Lower bounds from smaller clusters, for a biexciton with hole masses 10 and 1 and electron masses 5 and 3 in a plane

Four point charges move in a continuous plane, with H = Σ pᵢ²/2mᵢ + Σᵢ<ⱼ qᵢqⱼ/rᵢⱼ and ħ = 1. Particles 1 to 4 have charges +1, −1, −1, +1 and masses 10, 5, 3, 1. E is the bottom of the spectrum, at zero total momentum. Labels such as 12 name groups of particles. Bound E by splitting H.

Bounds are rounded outwards (lower ones down, upper ones up). Gaps, and percentages of them, come from the printed numbers.

If H is split into pieces, E is at least the sum of their ground energies. An attraction −g/r with kinetic energy νk²/2, where the momentum k is conjugate to the separation, has the ground energy −2g²/ν. An isolated pair has ν = 1/mᵢ + 1/mⱼ:
attracting pairs | g | ν | energy alone
12 | 1 | 0.3 | −20/3
13 | 1 | 13/30 | −60/13
24 | 1 | 1.2 | −5/3
34 | 1 | 4/3 | −1.5

Drop the repulsions (14, 23) and divide each particle's kinetic energy equally among its attractions. Rounded down, the pairs get ν₁₂ = 0.15; ν₁₃ = 0.2166; ν₂₄ = 0.6; ν₃₄ = 2/3, so E ≥ −2[1/0.15 + 1/0.2166 + 1/0.6 + 1/(2/3)] ≥ −28.901. Better, particle 1 gives all to 12; 2 gives all to 12; 3 gives all to 13; 4 gives 0.5 to 24 and 0.5 to 34. Then ν₁₂ = 0.3; ν₁₃ = 1/3; ν₂₄ = ν₃₄ = 0.5, and E ≥ −2[1/0.3 + 1/(1/3) + 2 × 1/0.5] ≥ −20.667.

At zero total momentum p₁ can be eliminated, and any combination Σcₙpₙ with cⱼ − cᵢ = 1 (and c₁ = 0) is conjugate to the separation of i and j. A semidefinite program picks
k₁₂ = p₂ + 0.221p₃ + 0.436p₄, ν₁₂ = 0.286
k₁₃ = 0.121p₂ + p₃ + 0.354p₄, ν₁₃ = 0.387
k₂₄ = −0.101p₂ + 0.077p₃ + 0.899p₄, ν₂₄ = 0.675
k₃₄ = 0.036p₂ − 0.198p₃ + 0.802p₄, ν₃₄ = 0.7
To three decimals, Σνk² is 0.299p₂² + 0.432p₃² + 1.099p₄² + 0.2p₂·p₃ + 0.2p₂·p₄ + 0.2p₃·p₄, and twice the kinetic energy is 0.3p₂² + 0.433p₃² + 1.1p₄² + 0.2p₂·p₃ + 0.2p₂·p₄ + 0.2p₃·p₄. Unrounded, the latter minus the former is positive semidefinite. So E ≥ −2[1/0.286 + 1/0.387 + 1/0.675 + 1/0.7] ≥ −17.982.

A triple can also keep part of a repulsion. Each takes a positive part of the kinetic form, which fixes its three ν (rounded here, with their shares of the isolated values; the rest of each is spent in triples that lack that pair). Its energy is at least inf (hφ)/φ for its Hamiltonian h and any φ > 0 (Barta). Here log φ is a polynomial of 255 terms in compactified distances, and Bernstein expansions verify the infimum. With optimized shares:
123: potential −0.64/r₁₂ − 0.82/r₁₃ + 0.9/r₂₃, with ν₁₂ = 0.1864 (62%), ν₁₃ = 0.3047 (70%), ν₂₃ = 0.2427 (46%). Its pair 13 alone would have −4.414, and the triple is above −4.5145.
124: potential −0.36/r₁₂ − 0.8/r₂₄ + 0.71/r₁₄, with ν₁₂ = 0.1125 (38%), ν₂₄ = 0.5141 (43%), ν₁₄ = 0.2494 (23%). Its pair 24 alone would have −2.490, and the triple is above −2.5269.
134: potential −0.18/r₁₃ − 0.6/r₃₄ + 0.29/r₁₄, with ν₁₃ = 0.1106 (26%), ν₃₄ = 0.6058 (45%), ν₁₄ = 0.2334 (21%). Its pair 34 alone would have −1.189, and the triple is above −1.2125.
234: potential −0.2/r₂₄ − 0.4/r₃₄ + 0.1/r₂₃, with ν₂₄ = 0.4097 (34%), ν₃₄ = 0.5080 (38%), ν₂₃ = 0.0141 (2.6%). Its pair 34 alone would have −0.6299, and the triple is above −0.9221, by a smaller φ of 71 terms.
So E ≥ −4.5145 − 2.5269 − 1.2125 − 0.9221 ≥ −9.176.

From above, 200 correlated Gaussians give E ≤ −8.304, in ball arithmetic. Relative to that energy:
pieces | E ≥ | gap | seconds
pairs, equal shares | −28.901 | 248% | –
pairs, tuned shares | −20.667 | 149% | –
pairs, mixed momenta | −17.982 | 117% | 0.03
triples | −9.176 | 11% | 300
Thus −9.176 ≤ E ≤ −8.304, from the row for triples. Triples close 91% of the gap that pairs leave.

The rest is uncertified. The triples' own trial energies add up to −8.975, so up to about 23% of their gap comes from bounding them, and the rest from the splitting. With the repulsions dropped, the best triples would give about −17.5. In the Gaussian state the repulsion is 1.88 (14) and 2.46 (23), or 45% of the pairs' gap of 9.678. Each triple's mean in that state exceeds its bound. The last column is the loss, relative to |E|, of the best splitting without that triple and its copies.
triple | mean | excess, over all copies | loss without it
123 | −4.3135 | 0.2010 | 38%
124 | −2.2503 | 0.2766 | 15%
134 | −1.0151 | 0.1974 | 5.3%
234 | −0.7258 | 0.1963 | 2.8%

The relaxations' optimal ⟨1/r⟩, beside the Gaussian state's:
pairs | coupling | pairs' optimum | triples' optimum | Gaussians
12 | −1 | 14.0 | 11 | 12.4
13 | −1 | 10.3 | 4.8 | 3.54
14 | +1 | dropped | 1.8 | 1.88
23 | +1 | dropped | 2.3 | 2.46
24 | −1 | 5.93 | 2.9 | 2.05
34 | −1 | 5.71 | 3.4 | 2.96